Pairing of 44 active electrons in levels of a periodic 6×6 tight-binding lattice: quasi-spin bounds

Above one frozen level, the model keeps five levels at ε = 0, 1, 2, 3, 4 (in model units), with room for Ω = 4, 4, 4, 10, 4 time-reversed pairs. All 44 electrons are paired (seniority 0). With p_j pairs in level j, and S₊ = Σ S_j₊ creating a pair in any state,
H = 2 p₂ + 4 p₃ + 6 p₄ + 8 p₅ − G S₊S₋, G = 0.08.
Bound the lowest energy E in this sector.

Bounds are rounded outwards (lower ones down, upper ones up), and the terms that go into them to the safe side. Gaps come from the printed numbers, unless stated otherwise.

The levels are quasi-spins 2, 2, 2, 5, 2, with S_j₊S_j₋ = p_j(Ω_j − p_j + 1). The Fermi sea p = (4, 4, 4, 10, 0) gives E ≤ 84 − 0.08·(4·1 + 4·1 + 4·1 + 10·1) = 82.24. The total quasi-spin is ≤ 13, so its Casimir gives S₊S₋ ≤ 22·5 = 110 and E ≥ 84 − 0.08·110 = 75.2. The state φ that attains 110 fills each level to 11/13, and has energy (11/13)·116 − 8.8 ≤ 89.354.

Schur complement. The state φ draws 22 of 26 places without replacement, so its energy variance is (22·4/25)·[696/26 − (116/26)²] ≤ 24.161. Orthogonal to φ the quasi-spin is ≤ 12, so S₊S₋ ≤ 21·4 and H ≥ 84 − 0.08·84 = 77.28. With φ's energy rounded down, the lower root of (89.3538 − E)(77.28 − E) = 24.161 gives E ≥ 75.531.

Two-level pieces. Write H as a sum of four pieces, each with one step of the spectrum and a share of G, so that E is at least the sum of their minima. With q pairs above level k, a piece is tridiagonal in q, for two quasi-spins that Perron–Frobenius makes maximal.
k | piece | quasi-spins | q | lowest ≥
1 | 2 q − 0.0008 S₊S₋ | 2, 11 | 18 to 22 | 35.9247
2 | 2 q − 0.0008 S₊S₋ | 4, 9 | 14 to 18 | 27.9374
3 | 2 q − 0.0144 S₊S₋ | 6, 7 | 10 to 14 | 19.0512
4 | 2 q − 0.064 S₊S₋ | 11, 2 | 0 to 4 | −2.1670
Piece 1 has diagonal (35.9248, 37.9344, 39.9472, 41.9632, 43.9824) and off-diagonal −0.0008·(√304, √360, √252, √88). Shifted by −35.9247, its pivots are 0.000100, 0.0641, 4.02, 6.04, 8.1 > 0.
Piece 2 has diagonal (27.9376, 29.9408, 31.9472, 33.9568, 35.9696) and off-diagonal −0.0008·(√480, √672, √612, √360). Shifted by −27.9374, its pivots are 0.000200, 0.467, 4.01, 6.02, 8.0 > 0.
Piece 3 has diagonal (19.1072, 21.0496, 23.0496, 25.1072, 27.2224) and off-diagonal −0.0144·(√528, √792, √780, √504). Shifted by −19.0512, its pivots are 0.0560, 0.0433, 0.205, 5.27, 8.2 > 0.
Summing all four, E ≥ 80.746.

Barta. No off-diagonal element of H is positive, so E is at least the least local energy Hψ/ψ of any ψ > 0. With the amplitude Π x_j^p_j on each placement of the 22 pairs, Hψ/ψ = Σ 2ε_j p_j − G[22 + (Σ p_j/x_j)(Σ (Ω_j − p_j) x_j)]. For x = 1, 0.767, 0.535, 0.302, 0.0694, the five lowest of the 70 fillings p and the highest are
(4, 4, 0, 10, 4): 100 − 0.08·(22 + 99.9646·2.14) ≥ 81.126
(4, 4, 4, 10, 0): 84 − 0.08·(22 + 49.8044·0.2776) ≥ 81.133
(4, 4, 4, 6, 4): 92 − 0.08·(22 + 94.1962·1.208) ≥ 81.136
(0, 4, 4, 10, 4): 116 − 0.08·(22 + 103.4413·4) ≥ 81.138
(4, 0, 4, 10, 4): 108 − 0.08·(22 + 102.2262·3.068) ≥ 81.149
(2, 4, 4, 10, 2): 100 − 0.08·(22 + 76.6228·2.1388) ≥ 85.129
So E ≥ 81.126.

Cauchy–Schwarz. Here the hole ordering S₊S₋ = S₋S₊ + 18 does better. With weights w = 0.0411, 0.0553, 0.0845, 0.4476, 0.3715 of sum 1, S₋S₊ ≤ Σ S_j₋S_j₊/w_j, so H ≥ Σ f_j(p_j) − 1.44 with convex f_j:
f₁ = −(0.08/0.0411)(p + 1)(4 − p), increments −3.893, 0, 3.893, 7.786
f₂ = 2 p − (0.08/0.0553)(p + 1)(4 − p), increments −0.893, 2.000, 4.893, 7.787
f₃ = 4 p − (0.08/0.0845)(p + 1)(4 − p), increments 2.107, 4.000, 5.893, 7.787
f₄ = 6 p − (0.08/0.4476)(p + 1)(10 − p), increments 4.570, 4.928, 5.285, 5.643, …, 7.787
f₅ = 8 p − (0.08/0.3715)(p + 1)(4 − p), increments 7.569, 8.000, 8.431, 8.861
The 22 smallest increments end at 7.787 (next: 7.787) and give p = (4, 4, 4, 9, 1), so E ≥ 0 + 8 + 16 + 52.2126 + 6.7079 − 1.44 ≥ 81.480.

The projected BCS state (S₁₊ + 0.75 S₂₊ + 0.49 S₃₊ + 0.24 S₄₊ + 0.032 S₅₊)²²|0⟩/22! has a squared norm of about 2.60×10⁻¹⁶, the t²² coefficient of (1 + t)⁴ (1 + 0.5625 t)⁴ (1 + 0.2401 t)⁴ (1 + 0.0576 t)¹⁰ (1 + 0.001024 t)⁴. It has ⟨p⟩ ≈ 3.99, 3.98, 3.95, 9.53, 0.552 and, from unrounded values, Σ 2ε_j⟨p_j⟩ ≤ 85.34251 and ⟨S₊S₋⟩ ≥ 45.11927, so E ≤ 85.34251 − 0.08·45.11927 ≤ 81.7330. Barta's least and greatest local energies Hψ/ψ for a converged ψ > 0 (70 components, 10 ms) give 81.7065 ≤ E ≤ 81.7066, with ⟨p⟩ ≈ 3.99, 3.98, 3.95, 9.52, 0.565. That upper bound is a gain of 0.5334 on the sea, of which this projected state misses 4.9%.

The column G = 0.08 gives the gap from each lower bound above to 81.7066, as a share of that gain. The other two use their own gains, and retuned, unrounded bounds.
method | G = 0.02 | G = 0.08 | G = 0.32 | time
Casimir | 12766% | 1220% | 70% | <1 ms
Schur | 20568% | 1158% | 36% | <1 ms
two-level pieces | 72% | 180% | 8.5% | 0.1 s
Barta | 275% | 109% | 1.7% | 60 ms
Cauchy–Schwarz | 0.085% | 42% | 16% | 0.1 s